A waveguide of width 4 with three bulges

x | 0 | 2 | 4 | 5 | 9 | 15 | 18 | 24 | 25 | 29 | 31 | 33
ceiling | 4 | 3 | 0 | −2 | −2 | 0 | 2 | 0 | 0 | −2 | 2 | −2
floor | 0 | −1 | −3 | −4 | −4 | −4 | −3 | −4 | −6 | −5 | −4 | −6

Two hard walls run straight between these heights, and level beyond them. Bound the eigenvalues λₙ of −∇² below the continuum.

Bounds are rounded outwards (lower ones down, upper ones up), and all levels with the potential V are rounded down. Gaps and percentages come from the printed numbers.

The continuum's edge is π²/16 = 0.6168503. A cross-section of width w costs at least V = π²/w², so the lowest level of −f″ + Vf is a lower bound. Trial states f(x) times the local transverse ground state instead see W = V + (π²(a² + ab + b²)/3 + (a − b)²/4)/w², where a and b are the floor's and ceiling's slopes. So every level of −f″ + Wf is an upper bound (Born–Huang).

x | w | a, b | Ww²
0 to 2 | 4 | −1/2, −1/2 | 5π²/4 = 12.34
2 to 4 | 4 to 3 | −1, −3/2 | 31π²/12 + 1/16 = 25.56
4 to 5 | 3 to 2 | −1, −2 | 10π²/3 + 1/4 = 33.15
5 to 9 | 2 | 0, 0 | π² = 9.870
9 to 15 | 2 to 4 | 0, 1/3 | 28π²/27 + 1/36 = 10.26
15 to 18 | 4 to 5 | 1/3, 2/3 | 34π²/27 + 1/36 = 12.46
18 to 24 | 5 to 4 | −1/6, −1/3 | 115π²/108 + 1/144 = 10.52
24 to 25 | 4 to 6 | −2, 0 | 7π²/3 + 1 = 24.03
25 to 29 | 6 to 3 | 1/4, −1/2 | 17π²/16 + 9/64 = 10.63
29 to 31 | 3 to 6 | 1/2, 2 | 11π²/4 + 9/16 = 27.70
31 to 33 | 6 to 4 | −1, −2 | 10π²/3 + 1/4 = 33.15

At the energy edge − κ², the solution that decays on the left starts with f′/f = κ. By Sturm, a level lies lower exactly if f has a node or ends with f′/f < −κ. In unit steps, integrate with each step's least V at κ = 0.43, and with its largest W at κ = 0.074. The integration carries unrounded values.

to x | w there | least V | f′/f | largest W | f′/f
1 | 4 | 0.617 | 0.430 | 0.771 | 0.211
2 | 4 | 0.617 | 0.430 | 0.771 | 0.302
3 | 7/2 | 0.617 | 0.430 | 2.086 | 1.092
4 | 3 | 0.806 | 0.552 | 2.840 | 1.470
5 | 2 | 1.097 | 0.756 | 8.287 | 2.764
6 | 2 | 2.467 | 1.377 | 2.467 | 1.424
7 | 2 | 2.467 | 1.424 | 2.467 | 1.366
8 | 2 | 2.467 | 1.427 | 2.467 | 1.363
9 | 2 | 2.467 | 1.427 | 2.467 | 1.362
10 | 7/3 | 1.813 | 1.197 | 2.566 | 1.396
11 | 8/3 | 1.388 | 1.006 | 1.885 | 1.154
12 | 3 | 1.097 | 0.849 | 1.443 | 0.947
13 | 10/3 | 0.888 | 0.717 | 1.140 | 0.773
14 | 11/3 | 0.734 | 0.600 | 0.924 | 0.621
15 | 4 | 0.617 | 0.495 | 0.763 | 0.481
16 | 13/3 | 0.526 | 0.396 | 0.779 | 0.439
17 | 14/3 | 0.453 | 0.299 | 0.663 | 0.342
18 | 5 | 0.395 | 0.201 | 0.572 | 0.225
19 | 29/6 | 0.395 | 0.136 | 0.450 | 0.044
20 | 14/3 | 0.422 | 0.111 | 0.483 | −0.087
21 | 9/2 | 0.453 | 0.119 | 0.519 | −0.199
22 | 13/3 | 0.487 | 0.155 | 0.560 | −0.316
23 | 25/6 | 0.526 | 0.214 | 0.606 | −0.470
24 | 4 | 0.568 | 0.286 | 0.657 | −0.791
25 | 6 | 0.274 | 0.092 | 1.502 | −0.250
26 | 21/4 | 0.274 | −0.068 | 0.386 | −0.678
27 | 9/2 | 0.358 | −0.155 | 0.525 | −2.538
28 | 15/4 | 0.487 | −0.119 | 0.756 | node
29 | 3 | 0.702 | 0.145 | 1.181 | –
30 | 9/2 | 0.487 | 0.175 | 3.078 | –
31 | 6 | 0.274 | 0.007 | 1.368 | –
32 | 5 | 0.274 | −0.159 | 1.326 | –
33 | 4 | 0.395 | −0.234 | 2.072 | –

The first ends above −0.43 with no node, so no level is below 0.4319. The second has a node, so λ₁ ≤ 0.6114. These and finer steps give these levels, where with V only the first is a bound:

step | levels with V | with W
1 | 0.4396, 0.4993, 0.5580 | 0.61034
1/4 | 0.4844, 0.5377, 0.5902 | 0.5854
1/32 | 0.4961, 0.5520, 0.6011 | 0.5778

Cutting off a lead 1.5 widths down with a Robin wall of coefficient κ leaves a tail that costs at least its threshold minus κ². So λₙ is at least the smaller of that and the cut region's n-th level, which finite elements bound by Lehmann–Goerisch. The same functions, with tails that decay at the rate κ, give upper bounds. Binding is the edge minus the upper bound.

n | κ | lower | upper | binding/edge | gap/binding
1 | 0.2516 | 0.553527 | 0.553531 | 10.3% | 0.0063%

Neumann cuts at x = 0 and 33 leave level 2 at or above 0.6568, so exactly one level lies below the edge. Of the binding energy of λ₁, in steps of 1/32, V gives 191%, and W gives 62%. The stepped V also has two spurious levels.